Certifying the spin gap of a cube in the attractive Hubbard model

The eight sites have one orbital each, and the 12 bonds are 1–2–3–4, 5–6–7–8, 1–4, 1–5, 2–6, 3–7, 4–8 and 5–8. The Hamiltonian is H = −t Σ hᵢⱼ + U Σ nᵢ↑nᵢ↓, where hᵢⱼ = Σσ (c†ᵢσ cⱼσ + h.c.) hops along a bond. Here t = 1 and U = −2, so energies are in units of t.

For eight electrons in this finite lattice model, E(S) is the lowest energy with total spin S. Which spin lies lowest, and by how much?

Bounds are rounded outwards (lower ones down, upper ones up, after a tiny safety margin that can shift even round values). Gaps and percentages come from the rounded numbers.

The one-electron levels are ±3 and ±1 (three times), so eight free electrons close a shell below a gap of 2.000. Lieb's theorem for attraction gives a singlet ground state, but not the size of the gap. The table has the first four of the five possible spins.

S | multiplets | free electrons | E(S) ≤ (numerical eigenvector)
0 | 1,764 | −12.00 | −16.478
1 | 2,352 | −10.00 | −14.405
2 | 720 | −8.00 | −11.431
3 | 63 | −6.00 | −7.809

The trial states suggest Δ = E(1) − E(0) ≈ 2.073, but a positive lower bound on Δ needs a lower bound on E(1) above −16.478. We minimize ⟨H⟩ over moments for which ⟨A†B⟩ is a positive semidefinite matrix, and verify the dual solution in interval arithmetic. The sector enters as ⟨A†Z⟩ = 0 for Z = Σnᵢ − 8 and the total Sᶻ − S and S⁺, which annihilate a multiplet's top state. Moments are averaged over particle–hole conjugation and the 48 permutations of the sites that preserve H. Rung 0 draws A and B from 1, cᵢσ, nᵢ, nᵢ↑nᵢ↓, cᵢ↑cᵢ↓ and the spins Sᵢ, and each later rung adds a family, all together with adjoints, spin-rotated images and i ↔ j.

rung | added | moments | seconds | E(0) ≥ | E(1) ≥ | Δ ≥ | Δ ≤
0 | – | 15 and 23 | 0.08 | −20.001 | −16.001 | 0.477 | 5.596
1 | nᵢ↓cᵢ↑ on the 8 sites | 18 and 29 | 0.09 | −16.791 | −15.245 | 1.233 | 2.386
2 | c†ⱼ↓cᵢ↑cᵢ↓ on the 12 bonds | 27 and 47 | 0.1 | −16.762 | −15.201 | 1.277 | 2.357
3 | nᵢcⱼ↑ on the 12 bonds | 40 and 71 | 0.2 | −16.615 | −14.790 | 1.688 | 2.210
4 | c†ᵢσ cⱼσ′ and cᵢσ cⱼσ′ on the 12 bonds | 58 and 103 | 0.3 | −16.615 | −14.790 | 1.688 | 2.210
5 | c†ₖ↓cᵢ↑cᵢ↓ on the 12 pairs i, k two bonds apart | 76 and 132 | 0.3 | −16.594 | −14.773 | 1.705 | 2.189
6 | nᵢcₖ↑ on the 12 pairs i, k two bonds apart | 88 and 154 | 0.4 | −16.570 | −14.752 | 1.726 | 2.165
7 | Sᶻᵢcⱼ↑ + S⁻ᵢcⱼ↓ on the 12 bonds | 110 and 201 | 0.8 | −16.543 | −14.740 | 1.738 | 2.138

Rung 0 is the first to prove Δ > 0, and the last bracket is 19% as wide as the expected gap. For the other spins, rung 0 without the condition on S⁺ gives E(S) ≥ −12.001 for all S ≥ 2. So the ground state is a singlet, and these bounds put every other spin at least 1.738 higher. Here the sectors are small enough for verified Cholesky factorizations of H − E. With the numerical eigenvectors they give −16.4784 ≤ E(0) ≤ −16.4783 and −14.4059 ≤ E(1) ≤ −14.4058, so 2.0724 ≤ Δ ≤ 2.0726. The differences of each rung's two lower bounds, 1.546, 1.561, 1.825, 1.825, 1.821, 1.818 and 1.803 from rung 1 on, are only estimates. At rung 7, a rotation-invariant mixture with only ⟨S²⟩ ≥ 2 has 110 moments and gives E(1) ≥ −16.386, a loss of 1.646. Keeping Sᶻ = 1 but dropping the condition on S⁺ gives −14.740, with no loss at these digits.

Some uncertified moments at rung 7, beside the symmetry-averaged trial states', are:

moment | S = 0, optimum | S = 0, trial | S = 1, optimum | S = 1, trial
⟨Sᶻ₁⟩ | 0.000 | 0.000 | 0.125 | 0.125
⟨h₁₂⟩ | 0.954 | 0.959 | 0.813 | 0.804
electrons per orbital at −3.000 | 1.980 | 1.980 | 1.974 | 1.966
electrons per orbital at −1.000 | 1.929 | 1.939 | 1.651 | 1.642
electrons per orbital at 1.000 | 0.071 | 0.061 | 0.349 | 0.358
electrons per orbital at 3.000 | 0.020 | 0.020 | 0.026 | 0.034

For other values of U the first rungs give these lower bounds on Δ.

U | E(0) ≤ | E(1) ≤ | difference | rung 1 | rung 2 | rung 3 | rung 4 | rung 5 | rung 6 | rung 7
−8 | −35.467 | −30.369 | 5.098 | 3.434 | 3.486 | 4.328 | 4.329 | 4.353 | 4.408 | 4.436
1 | −10.118 | −8.491 | 1.627 | 1.250 | 1.266 | 1.317 | 1.317 | 1.357 | 1.479 | 1.528
2 | −8.478 | −7.206 | 1.272 | 0.617 | 0.642 | 0.721 | 0.721 | 0.792 | 0.953 | 1.091
4 | −5.954 | −5.256 | 0.698 | −0.277 | −0.242 | −0.110 | −0.110 | −0.007 | 0.141 | 0.408
8 | −3.467 | −3.175 | 0.292 | −0.708 | −0.667 | −0.471 | −0.470 | −0.369 | −0.288 | −0.026
16 | −1.877 | −1.701 | 0.176 | −0.463 | −0.440 | −0.295 | −0.291 | −0.247 | −0.212 | −0.049